How many s, p and d electrons does Mo²⁵⁺ have?

Mo²⁵⁺ (chlorine-like molybdenum) has 17 electrons and a fixed nucleus, with H = Σᵢ(−½∇ᵢ² − 42/rᵢ) + W (continuum, nonrelativistic, atomic units), where W sums 1/rᵢⱼ over 136 pairs. Let n count the electrons with orbital angular momentum l. Bound ⟨n⟩ in an exact ground state, of energy E.

Bounds are rounded outwards (lower ones down, upper ones up). The gap and percentages come from the printed numbers.

The Hartree–Fock determinant [Ne] 3s² 3p⁵ ²P° gives E ≤ −3566.9. So for any number t, a lower bound L on H + tn gives, in the ground state, t⟨n⟩ ≥ L − E ≥ L + 3566.9. Smearing the 17 electrons to Gaussians of width s lowers their repulsion, and their difference from a screening charge (charges q shaped like exp(−r²/a²)) has a positive Coulomb energy. Dropping that square gives Onsager's inequality W ≥ Σᵢu(rᵢ) − D, with u(r) = maxₛ[Σq erf(r/√(a² + s²))/r − 1/(√(2π)s)] and D = ΣΣqq′/√(π(a² + a′²)). That leaves independent electrons, whose lowest levels we add up. At t = 0, (q, a) = (1.9, 0.037), (6.6, 0.11), (8.4, 0.33) gives D ≤ 638.21 (the unrounded sum of self-energies near 38.9, 158, 85.3 and cross terms near 122, 54.2, 180). At a few radii, with one term for each Gaussian and the smeared electron's self-energy last, adding the terms as rounded:

r | best s | u(r) | screened charge 42 − ru
0.02 | 0.025 | 45 + 65 + 29 − 16 = 123 | 39.5
0.05 | 0.033 | 32.2 + 61.0 + 28.4 − 12.1 = 109.5 | 36.5
0.1 | 0.051 | 18.5 + 49.9 + 27.6 − 7.8 = 88.2 | 33.2
0.2 | 0.089 | 9.5 + 31.5 + 24.9 − 4.5 = 61.4 | 29.7
0.5 | 0.22 | 3.79 + 13.15 + 15.55 − 1.81 = 30.68 | 26.7
1 | 0.48 | 1.89 + 6.57 + 8.27 − 0.83 = 15.90 | 26.1

Lower bounds on the filled levels of −½∇² − 42/r + u are 1s² −766.29, 2s² −144.58, 2p⁶ −137.86, 3s² −52.42, 3p⁵ −49.92, so E ≥ −3003.34 − 638.21 ≥ −3641.6. That gap, 74.7 or 2.1% of the upper bound's size, gets divided by t, so t can't be small, while a large t distorts the atom.

The term tn shifts every level of one l by t, so t > 0 bounds the count from below and t < 0 from above. Each time the screening is refitted and the levels are refilled. An l that the determinant leaves empty is only lowered. The table has the best t of a round series, and, if that gives information, a smaller and a larger one.

l | t | L | count
s | 50 | −3432.4 | ≥ 2.6
s | 100 | −3233.4 | ≥ 3.3
s | 200 | −3032.9 | ≥ 2.6
s | −15 | −3731.6 | ≤ 11.0
s | −30 | −3834.1 | ≤ 9.0
s | −70 | −4248.5 | ≤ 9.8
p | 50 | −3320.3 | ≥ 4.9
p | 100 | −3038.0 | ≥ 5.2
p | 200 | −3013.4 | ≥ 2.7
p | −50 | −4262.2 | ≤ 14.0
p | −100 | −4912.1 | ≤ 13.5
p | −200 | −6367.0 | ≤ 14.1
d | −30 | −3816.4 | ≤ 8.4
d | −70 | −4096.4 | ≤ 7.6
d | −150 | −4926.7 | ≤ 9.1

With the s levels raised by 100, (q, a) = (1.9, 0.038), (5.8, 0.11), (9.1, 0.32) gives D ≤ 606.54 and, per electron, the lower bounds 1s² −671.06, 2p⁶ −140.30, 3p⁶ −50.55, 2s² −46.60, 3d −46.44, so H + tn ≥ −2626.86 − 606.54 ≥ −3233.4. Compared with t = 0, the filling has 1 more in 3p and 1 more in 3d, with 2 fewer in 3s. Hence the s count is ≥ (−3233.4 + 3566.9)/100 ≥ 3.3.

With the p levels raised by 100, (q, a) = (1.9, 0.039), (4.4, 0.14), (10.6, 0.31) gives D ≤ 529.06 and, per electron, the lower bounds 1s² −786.34, 2s² −152.19, 3s² −53.96, 3d¹⁰ −47.65, 2p −47.46, so H + tn ≥ −2508.94 − 529.06 ≥ −3038.0. Compared with t = 0, the filling has 10 more in 3d, with 5 fewer in 2p and 5 fewer in 3p. Hence the p count is ≥ (−3038.0 + 3566.9)/100 ≥ 5.2.

With the d levels lowered by 70, (q, a) = (1.9, 0.038), (7.1, 0.12), (7.9, 0.3) gives D ≤ 661.31 and, per electron, the lower bounds 1s² −766.02, 2s² −142.61, 2p⁶ −135.97, 3d⁷ −114.56, so H + tn ≥ −3435.00 − 661.31 ≥ −4096.4. Compared with t = 0, the filling has 7 more in 3d, with 2 fewer in 3s and 5 fewer in 3p. Hence the d count is ≤ (−4096.4 + 3566.9)/(−70) ≤ 7.6.

Taking the best rows, and that each count lies between 0 and 17:

l | determinant | certified
s | 2 + 2 + 2 | 3.3 to 9.0
p | 6 + 5 | 5.2 to 13.5
d | 0 | 0.0 to 7.6

The lower bounds account for 8.5 of the 17 electrons, or 50%. The table shows a positive mean count for s and p, and leaves that open for d.